Delsarte–Yudin bounds for 80 axes on ℝP¹⁵ with the Riesz repulsion 1/r²

N = 80 undirected axes in ℝ¹⁶ act as classical particles. Two at an angle θ have the distance r = sin θ. The energy E sums 1/r² over all 3160 pairs, and E₀ is its minimum.

Bounds are rounded outwards (lower ones down, upper ones up). Gaps come from the printed bounds.

With t = cos²θ, a pair has f(t) = 1/(1 − t). The zonal polynomials of ℝP¹⁵ are P₁ = (16t − 1)/15, P₂ = (120t² − 36t + 1)/85, P₃ = (704t³ − 440t² + 60t − 1)/323, P₄ = (18304t⁴ − 18304t³ + 5280t² − 440t + 5)/4845, … By the addition theorem, each structure factor S_k = 1 + (1/40) Σ_pairs P_k(t) is a sum of squares. For h = Σ c_k P_k,
E = 3200 c₀ − 40 h(1) + Σ_pairs (f − h) + 40 Σ_(k≥1) c_k S_k,
so E₀ ≥ 3200 c₀ − 40 h(1) if h ≤ f and c₁, c₂, … ≥ 0.

Where should h touch f? The uniform moments are ⟨t^j⟩ = 1/16, 1/96, … If S₁ to S_m vanished, a particle's 79 partners would have Σ t^j = 80⟨t^j⟩ − 1 = 4, −1/6, … up to j = m. Rule m, the Gauss or Radau quadrature for these sums, puts w partners at each root t of a polynomial. As f's derivatives are nonnegative, its Hermite interpolant there is an h ≤ f. Each has c_k ≥ 0, and proves E₀ ≥ 40 Σ w f. The last column is the rule's own 1 + Σ w P_(m+1)(t), which no real configuration can make negative. All entries are calculated from the unrounded t and w.
m | polynomial | t (w) | f(t) | lower bound | S_(m+1)
1 | 79t − 4 | 0.051 (79) | 1.053 | 3328.53 | 0.52
At m = 2, the rule has a root outside (0, 1). Rule 1 has S₃ = 1.2, S₄ = 0.90, S₅ = 1.0, S₆ = 0.99, S₇ = 1.0, and nothing negative up to k = 12, so by duality those degrees add nothing.

The tangent at t = 0.05 is, to 5 decimals,
h = 1.05263 + 1.10803(t − 0.05)
= 0.99723 + 1.10803t
= 1.06648 + 1.03878 P₁.
Here f − h = (t − 0.05)² f⁽²⁾(ξ)/2 ≥ 0, h(1) = 2.10526 and E₀ ≥ 3328.5.

The best of 1000 numerical descents has, numerically, 80 inequivalent sites, with t from 0 to 0.118. Its verified energy gives 3328.53 ≤ E₀ ≤ 3330.64. Random positions average 3403.08, so the correlation energy (the amount that the upper bound saves) is 72.44. Relative to the correlation energy, the gap is 2.9% at degree 1.

Of the remaining gap of 2.11, Σ (f − h) supplies 99.2% (all shares are uncertified, and from unrounded values). Here the trial's pairs are assigned to the relaxed optimum's nearest shell in t:
r | partners, relaxed | partners, trial | share of gap
0.974 | 79.0 | 79 | 99.2%
The S_k supply 0.8%. Forbidding P_k at degree 1 adds the last column to the relative gap. A 0 means zero within the solvers' tolerance.
k | c_k | relaxed S_k | trial S_k | share of gap | loss
1 | 1.04 | 0 | 0.00041 | 0.8% | 233%

No slack term can exceed the gap, so a ground state has every r ≥ 0.5 (by interval bounds on the last f − h; the trial's least is 0.939) and S₁ ≤ 2.11/(40c₁) ≤ 0.051.